Bounds on the spin states of a linear bridge between formally t₂g¹ and t₂g⁵ ions

The cluster has eight orbitals and 10 electrons, with model parameters in eV:
- ion A: orbitals xz, yz and xy at ε = 2.4, with xz and yz raised by 0.3; U = 4, J = 0.8
- ligand L: orbitals x and y at ε = −6; U = 4, J = 1.2
- ion B: orbitals xz, yz and xy at ε = −7, with xy raised by 0.3; U = 4, J = 0.8
Each atom has Σ εᵢnᵢ + U Σ nᵢ↑nᵢ↓, plus Kanamori's (U − 5J/2)nᵢnⱼ − 2J Sᵢ·Sⱼ + J(c†ᵢ↑c†ᵢ↓cⱼ↓cⱼ↑ + h.c.) for each pair of its orbitals. The hopping −t Σσ (c†ᵢσ cⱼσ + h.c.) has t = 0.6 for A(xz)–L(x), A(yz)–L(y), B(xz)–L(x) and B(yz)–L(y).

E(S) is this finite model's lowest energy with total spin S, measured from −20.3 eV, the rounded minimum without hopping. Which spin is lowest, and how much of the Hilbert space does a proof need?

Bounds are rounded outwards (lower ones down, upper ones up, after a tiny safety margin that can shift even round values). Unless stated otherwise, differences and percentages come from the printed numbers, and those marked ≤ are rounded up.

Write n(s) for an atom with n electrons and spin s. The atomic multiplets used below are
- A: 1(1/2) at 2.4; 2(1) at 6.7; 2(0) at 8.3; 3(3/2) at 12.6; 3(1/2) at 15
- L: 2(1) at −11.6; 2(0) at −9.2 and −6.8; 3(1/2) at −12; 4(0) at −12
- B: 4(1) at −14.1; 4(0) at −12.5; 5(1/2) at −10.7

Sort the states of spin S into classes by the multiplet on each atom. If a state's parts have lengths xₖ, then ⟨H⟩ ≥ Σ fₖxₖ² − 2Σ τₖₗxₖxₗ, where fₖ is class k's atomic energy and τₖₗ, for l < k, is the norm of the hopping between two classes. So this comparison matrix's lowest eigenvalue bounds E(S) from below. H also conserves the parity of the electron count in each of {A(xz), L(x), B(xz)}, {A(yz), L(y), B(yz)}, A(xy) and B(xy), so each parity sector can have its own matrix, and E(S) is at least the least of their bounds. Numerically a lowest state lies in (even, even, odd, odd) for S = 0 and 1. There the matrix has 49 classes for S = 0 and 60 classes for S = 1, of which the table lists the main ones.

class | A L B | f | τ to earlier rows, S = 0 | τ to earlier rows, S = 1 | x² at the bound, S = 0 | true weight
1 | 1(1/2) 4(0) 5(1/2) | 0 | – | – | 0.910 | 0.913
2 | 2(1) 4(0) 4(1) | 0.9 | – | – | 0.019 | 0.018
3 | 2(0) 4(0) 4(1) | 2.5 | no such state | – | – | –
4 | 2(1) 4(0) 4(0) | 2.5 | no such state | – | – | –
5 | 2(0) 4(0) 4(0) | 4.1 | – | no such state | 0.0002 | 0.0002
6 | 2(1) 3(1/2) 5(1/2) | 4.3 | 1.04 to 1, 0.600 to 2 | 1.04 to 1, 0.600 to 2, 0.600 to 4 | 0.059 | 0.058
7 | 2(0) 3(1/2) 5(1/2) | 5.9 | 0.600 to 1, 0.600 to 5 | 0.600 to 1, 0.600 to 3 | 0.010 | 0.009
8 | 3(3/2) 3(1/2) 4(1) | 6.8 | 0.693 to 2 | 0.693 to 2 | 0.0003 | 0.0003
9 | 3(1/2) 3(1/2) 4(1) | 9.2 | 0.648 to 2 | 0.648 to 2, 0.949 to 3 | 0.0001 | 0.0001
10 | 3(3/2) 2(1) 5(1/2) | 10.6 | 0.980 to 6, 0.849 to 8 | 0.980 to 6, 0.849 to 8 | 0.0005 | 0.0005
11 | 3(1/2) 2(1) 5(1/2) | 13 | 0.300 to 6, 0.900 to 7, 0.424 to 9 | 0.600 to 6, 0.900 to 7, 0.849 to 9 | 0.0002 | 0.0001
12 | 3(3/2) 2(0) 5(1/2) | 13 | no such state | 0.600 to 6, 0.735 to 8 | – | –
13 | 3(1/2) 2(0) 5(1/2) | 15.4 | 0.735 to 6, 0.520 to 7, 0.735 to 9 | 0.735 to 6, 0.520 to 7, 0.735 to 9 | 0.0002 | 0.0002
14 | 3(1/2) 2(0) 5(1/2) | 17.8 | 0.520 to 6, 0.300 to 7, 0.735 to 9 | 0.520 to 6, 0.300 to 7, 0.735 to 9 | 0.00009 | <10⁻⁵
the rest | … | … | … | … | 0.0002 | 0.0001

With their entries unrounded, the whole matrices' lowest eigenvalues are at least −0.3265 and −0.3410. Next, keep all states below a cut in f. Alone they give an upper bound. Keeping their coupling to the rest, whose own block is replaced by floors from its comparison matrix, gives a lower bound. For S = 0 the cuts keep 13, 19, 75, 177 and 400 of 1176 states. The last row is a verified diagonalization, and the others took 21 s in all.

method | E(0) | E(1)
classes by charge alone | ≥ −0.4573 | ≥ −0.4487
classes by multiplet | ≥ −0.3281 | ≥ −0.3466
classes by multiplet and parity | ≥ −0.3265 | ≥ −0.3410
cut at 1 eV | [−0.327, 0.001] | [−0.341, 0.001]
cut at 3 eV | [−0.327, 0.001] | [−0.341, 0.001]
cut at 6 eV | [−0.3262, −0.3092] | [−0.3320, −0.3067]
cut at 10 eV | [−0.3260, −0.3108] | [−0.3229, −0.3079]
cut at 16 eV | [−0.3224, −0.3209] | [−0.3194, −0.3176]
all states | [−0.32235, −0.32234] | [−0.31901, −0.31900]

For S = 0 the multiplet bound in the sector shown misses the last row's upper end by 0.00416 eV, or 1.3% of |E(0)|, which measures the gain from hopping. Making the true state's couplings between classes all negative accounts for 0.1% of the unrounded slack; that part is interference around loops of classes. The ground state is a singlet, as the same diagonalization puts the spins not shown at or above 0.648 eV, and the triplet is 3.33 to 3.35 meV higher. Given its upper bound, the rows down to the cut at 16 eV already exclude the other spin shown. Comparing the bounds by multiplet and parity with each other would wrongly favour S = 1.

With every hopping scaled, the bound by multiplet and parity and a Lanczos vector give these brackets.

factor | E(0) | E(1) | width/|E(0)|
0.25 | [−0.01958, −0.01956] | [−0.01964, −0.01954] | ≤0.11%
0.5 | [−0.07910, −0.07885] | [−0.0800, −0.0785] | 0.32%
1.5 | [−0.757, −0.735] | [−0.963, −0.724] | 3.0%
2 | [−1.505, −1.303] | [−2.142, −1.280] | 16%